A particle in a floor plan of 13 rectangles

· · · A ·
· B C D E
F G H · ·
I J K · ·
L M · · ·

The columns are 4, 1, 3, 1 and 1 wide, and the rows, from the top, 1, 4, 3, 3 and 1 high. Bound the lowest eigenvalue λ of the continuum −∇² in the lettered region, with ψ = 0 on its walls. Which shared edges matter most to the lower bound?

Bounds are rounded outwards (lower ones down, upper ones up). Gaps and losses come from the printed bounds.

Enlarging the region lowers λ, so the enclosing 10×12 box gives λ ≥ π²(1/100 + 1/144) ≥ 0.1672. Rounding it into a disc of the same area 78 also lowers it (Faber–Krahn), so λ ≥ 2.4048²π/78 ≥ 0.2329. Along a wall-to-wall chord of length ℓ, the kinetic energy is at least π²/ℓ² per unit probability. Summed over the axis-parallel chords through a point, 1/ℓ² is 1/121 + 1/64 = 185/7744 in G and J; 1/100 + 1/64 = 41/1600 in H and K; 1/64 + 1/49 = 113/3136 in F and I; 1/121 + 1/36 = 157/4356 in B; 1/100 + 1/36 = 17/450 in C; 1/121 + 1/25 = 146/3025 in M; and no less in A, D, E and L. So λ ≥ 185π²/7744 ≥ 0.2357.

The inscribed 8×6 rectangle FGHIJK gives λ ≤ 25π²/576 ≤ 0.4284. A better trial state mixes the normalized ground states of three rectangles, each extended by zero: u₁ on FGHIJK (8×6, level 0.4284), u₂ on FGIJLM (5×7, level 0.5963) and u₃ on BCGHJK (4×10, level 0.7156). Where they overlap, (∫uᵢuⱼ, ∫∇uᵢ·∇uⱼ) is (0.735, 0.262) for u₁u₂; (0.439, 0.112) for u₁u₃; (0.0236, −0.123) for u₂u₃. These are rounded to the safe side, and ψ = 5u₁ + 2u₂ + 2u₃ has ∫ψ² ≥ 56.6688 and ∫|∇ψ|² ≤ 22.4536, so λ ≤ 0.3963.

Hersch's method gives each shared edge its own number p, and adds p∫ψ² over that edge to the energy on one side and −p∫ψ² on the other, which changes nothing in total. Each rectangle then separates into intervals with these Robin coefficients at their ends (∞ at walls), and λ is at least the lowest rectangle's level. The table gives each interval's two coefficients and its ground state, with rounded constants and coordinates measured within the rectangle, and adds up the exact levels, each rounded down.

rectangle | x ends: ground state | y ends: ground state | level ≥
A | (∞, ∞): sin(πx) | (−3.1, ∞): sinh(3.09(1−y)) | 9.869 − 9.531 = 0.338
B | (∞, −0.55): sin(1.11x) | (−0.94, ∞): sinh(0.939(4−y)) | 1.234 − 0.882 = 0.352
C | (0.55, 0.62): cos(0.546x − 0.79) | (−0.2, ∞): sin(0.190(4−y)) | 0.298 + 0.036 = 0.334
D | (−0.62, 1.09): sinh(0.422(1−x) + 0.41) | (∞, 3.1): sin(0.728y) | −0.179 + 0.529 = 0.350
E | (−1.09, ∞): sinh(0.524(1−x)) | (∞, ∞): sin(πy/4) | −0.275 + 0.616 = 0.341
F | (∞, −0.15): sin(0.263x) | (−0.01, ∞): sin(0.517(3−y)) | 0.069 + 0.267 = 0.336
G | (0.15, 0.02): cos(0.405x − 0.36) | (0.04, 0.94): sin(0.416(3−y) + 0.42) | 0.163 + 0.173 = 0.336
H | (−0.02, ∞): sin(0.511(3−x)) | (0.05, 0.2): cos(0.272y − 0.18) | 0.260 + 0.073 = 0.333
I | (∞, 0.04): sin(0.417x) | (0.96, 0.01): sin(0.400y + 0.40) | 0.173 + 0.160 = 0.333
J | (−0.04, 0.23): cos(0.412x + 0.097) | (1.53, −0.04): sin(0.405y + 0.26) | 0.169 + 0.163 = 0.332
K | (−0.23, ∞): sin(0.312(3−x)) | (∞, −0.05): sin(0.490y) | 0.097 + 0.239 = 0.336
L | (∞, 0.17): sin(0.478x) | (∞, −0.96): sin(0.345y) | 0.228 + 0.119 = 0.347
M | (−0.17, ∞): sin(1.45(1−x)) | (∞, −1.53): sinh(1.33y) | 2.115 − 1.769 = 0.346

Hence λ ≥ 0.332, set by J. Subdividing tightens this. Each row below uses the optimal p on its grid for the lower bound, and Rayleigh–Ritz with piecewise biquadratic functions for the upper one. Graded parts grow as 1:3:5:… from both ends.

parts per side | numbers p | functions | lower | upper | gap/upper | time
1 | 16 | 33 | 0.335 | 0.361 | 7.2% | 6 ms
2 equal | 84 | 169 | 0.345 | 0.357 | 3.4% | 10 ms
4 equal | 376 | 753 | 0.3507 | 0.3559 | 1.5% | 30 ms
8 equal | 1584 | 3169 | 0.3532 | 0.3555 | 0.65% | 0.1 s
8 graded | 1584 | 3169 | 0.3540 | 0.3553 | 0.37% | 0.2 s
16 graded | 6496 | 12993 | 0.35488 | 0.35522 | 0.096% | 0.7 s

The certificate's 0.332 closes 81% of the gap between the chords' 0.2357 and the upper bound 0.35522.

The undivided rectangles give 0.3354 with optimal p. Here one edge at a time is held at p = 0, a plain Neumann cut, and the others are re-optimized.

edge | size of its best p | λ ≥ | loss
I–L | 0.96 | 0.2851 | 0.0503
C–D | 0.63 | 0.3141 | 0.0213
J–M | 1.53 | 0.3169 | 0.0185
J–K | 0.23 | 0.3174 | 0.0180
B–G | 0.94 | 0.3175 | 0.0179
B–C | 0.56 | 0.3190 | 0.0164
F–G | 0.15 | 0.3233 | 0.0121
D–E | 1.09 | 0.3258 | 0.0096
C–H | 0.20 | 0.3264 | 0.0090
A–D | 3.10 | 0.3322 | 0.0032
I–J | 0.04 | 0.3345 | 0.0009
H–K | 0.05 | 0.3349 | 0.0005
G–J | 0.04 | 0.3352 | 0.0002
G–H | 0.02 | 0.3352 | 0.0002

No other edge costs more than the last row. The largest p, 3.10 at A–D, isn't the most needed: its two rectangles hold 0.1% of the best trial state, and those of I–L hold 26%.